Slicing a planar region

(a) A particle is confined by hard walls to |x| < 1 and |y| < w/2, where w = 1/3 + x/6. Enclose the lowest eigenvalue E₀ of −∇².
(b) As in (a), with w = 1/2 + x/4.
(c) As in (a), with w = 1 + x/2.

Bounds are rounded outwards (lower ones down, upper ones up), and the constants 5.78 and 49/5 are rounded down. Gaps and percentages come from the rounded numbers as printed.

(a) As
  1/2 − w = 1/6 − x/6 = (1/6)(1 − x) ≥ 0
the region fits in a rectangle, and E₀ ≥ π²(1/4 + 4) = 17π²/4 > 41.9. The region's area is 2/3, so by Faber–Krahn, with the unit disc's level above 5.78, E₀ ≥ 5.78π/(2/3) = 867π/100 > 27.2.

Each vertical slice costs at least π²/w², and π² > 49/5. So for any f(x) > 0, E₀ ≥ inf U with U = 49/(5w²) − f″/f.

f = (1 − x)^(1/2) (1 + x) has −f″/f = −(3x − 5)/(4(1 + x)(x − 1)²), and
  (1 + x)(1 − x)²(2 + x)²(U − 52) = 749/5 − 1754x/5 + 189x²/20 + 8081x³/20 − 156x⁴ − 52x⁵ = (x − 3/4)²[(1 + x)[(1 − x)(234 + 52x) + 303/10] + 9/40] + (643/640 − 49x/160) ≥ 0
so E₀ ≥ 52.

f = (1 − x²)e^(x/2) has −f″/f = −(7 + x)/(4(x − 1)), and
  (1 − x)(2 + x)²(U − 54) = 719/5 − 1724x/5 + 659x²/4 + 217x³/4 = (x − 4/5)²(8369/60 + 217x/4) + (1681/15)(x − 143/205)² ≥ 0
so E₀ ≥ 54.

The state g(x)√(2/w) cos(πy/w) has the energy ∫[g′² + π²g²/w² + (π²/12 + 1/4)g²w′²/w²] and the squared norm ∫g², if g(±1) = 0. For g = 3(1 + x)⁴(1 − x)w = 1 + 7x/2 + 7x²/2 − x³ − 4x⁴ − 5x⁵/2 − x⁶/2,
  ∫g′² = 49/2 + 56/3 − 121 + 578/7 + 1009/18 + 18/11 = 43264/693
  ∫g²/w² = 18 + 78 − 252/5 − 36 + 26 + 18/11 = 2048/55
  ∫g²w′²/w² = 1/2 + 13/6 − 7/5 − 1 + 13/18 + 1/22 = 512/495
  ∫g² = 2 + 77/6 − 11/10 − 13 + 35/9 + 41/22 + 1/26 = 41984/6435
so E₀ ≤ [43264/693 + 128/495 + π²(2048/55 + 128/1485)]/(41984/6435) < 66.1.

So 54.0 ≤ E₀ ≤ 66.1, a gap of 19% of E₀ itself. Numerically (uncertified) E₀ ≈ 65.14. On the same scale the lower bounds 41.9, 27.2, 52.0 and 54.0 miss it by 36%, 58%, 20% and 17%, and the upper by 1.5%.

(b) As
  3/4 − w = 1/4 − x/4 = (1/4)(1 − x) ≥ 0
the region fits in a rectangle, and E₀ ≥ π²(1/4 + 16/9) = 73π²/36 > 20.0. The region's area is 1, so by Faber–Krahn, with the unit disc's level above 5.78, E₀ ≥ 5.78π = 289π/50 > 18.1.

f = (1 − x)(1 + x) has −f″/f = −2/((1 + x)(x − 1)), and
  (1 − x)(1 + x)(2 + x)²(U − 126/5) = 64 − 464x/5 − 396x²/5 + 504x³/5 + 126x⁴/5 = (x − 3/4)²[(1 + x)(567/5 + 126x/5) + 1/8] + (x − 19/80)² + 549/6400 ≥ 0
so E₀ ≥ 126/5 = 25.2.

f = (1 − x²)e^(x/2) has −f″/f = −(7 + x)/(4(x − 1)), and
  (1 − x)(2 + x)²(U − 111/4) = 264/5 − 744x/5 + 86x² + 28x³ = (x − 2/3)²(1526/15 + 28x) + (108/5)(x − 16/27)² ≥ 0
so E₀ ≥ 111/4 > 27.7.

For g = 2(1 + x)³(1 − x)w = 1 + 5x/2 + x² − 2x³ − 2x⁴ − x⁵/2,
  ∫g′² = 25/2 − 52/3 − 17/5 + 188/7 + 25/18 = 6304/315
  ∫g²/w² = 8 + 32/3 − 16 + 32/7 + 8/9 = 512/63
  ∫g²w′²/w² = 1/2 + 2/3 − 1 + 2/7 + 1/18 = 32/63
  ∫g² = 2 + 11/2 − 26/5 − 5/7 + 4/3 + 1/22 = 3424/1155
so E₀ ≤ [6304/315 + 8/63 + π²(512/63 + 8/189)]/(3424/1155) < 34.0.

So 27.7 ≤ E₀ ≤ 34.0, a gap of 19% of E₀ itself. Numerically (uncertified) E₀ ≈ 33.56. On the same scale the lower bounds 20.0, 18.1, 25.2 and 27.7 miss it by 40%, 46%, 25% and 17%, and the upper by 1.3%.

(c) As
  3/2 − w = 1/2 − x/2 = (1/2)(1 − x) ≥ 0
the region fits in a rectangle, and E₀ ≥ π²(1/4 + 4/9) = 25π²/36 > 6.85. The region's area is 2, so by Faber–Krahn, with the unit disc's level above 5.78, E₀ ≥ 5.78π/2 = 289π/100 > 9.07.

f = (1 − x)^(1/2) (1 + x) has −f″/f = −(3x − 5)/(4(1 + x)(x − 1)²), and
  (1 + x)(1 − x)²(2 + x)²(U − 25/3) = 163/15 − 186x/5 + 1043x²/60 + 2807x³/60 − 25x⁴ − 25x⁵/3 = (x − 1/2)²[(1 + x)[(1 − x)(100/3 + 25x/3) + 36/5] + 43/60] + (133/240 + x/6) ≥ 0
so E₀ ≥ 25/3 > 8.33.

f = (1 − x²)e^(x/2) has −f″/f = −(7 + x)/(4(x − 1)), and
  (1 − x)(2 + x)²(U − 39/4) = 36/5 − 156x/5 + 32x² + 10x³ = (x − 2/5)²(40 + 10x) + (4/5)(1 − x) ≥ 0
so E₀ ≥ 39/4 = 9.75.

For g = (1 + x)²(1 − x)w = 1 + 3x/2 − x²/2 − 3x³/2 − x⁴/2,
  ∫g′² = 9/2 − 25/3 + 97/10 + 8/7 = 736/105
  ∫g²/w² = 2 − 2/3 − 2/5 + 2/7 = 128/105
  ∫g²w′²/w² = 1/2 − 1/6 − 1/10 + 1/14 = 32/105
  ∫g² = 2 + 5/6 − 21/10 + 11/14 + 1/18 = 496/315
so E₀ ≤ [736/105 + 8/105 + π²(128/105 + 8/315)]/(496/315) = 9/2 + 49π²/62 < 12.31.

So 9.75 ≤ E₀ ≤ 12.31, a gap of 21% of E₀ itself. Numerically (uncertified) E₀ ≈ 11.968. On the same scale the lower bounds 6.85, 9.07, 8.33 and 9.75 miss it by 43%, 24%, 30% and 19%, and the upper by 2.9%.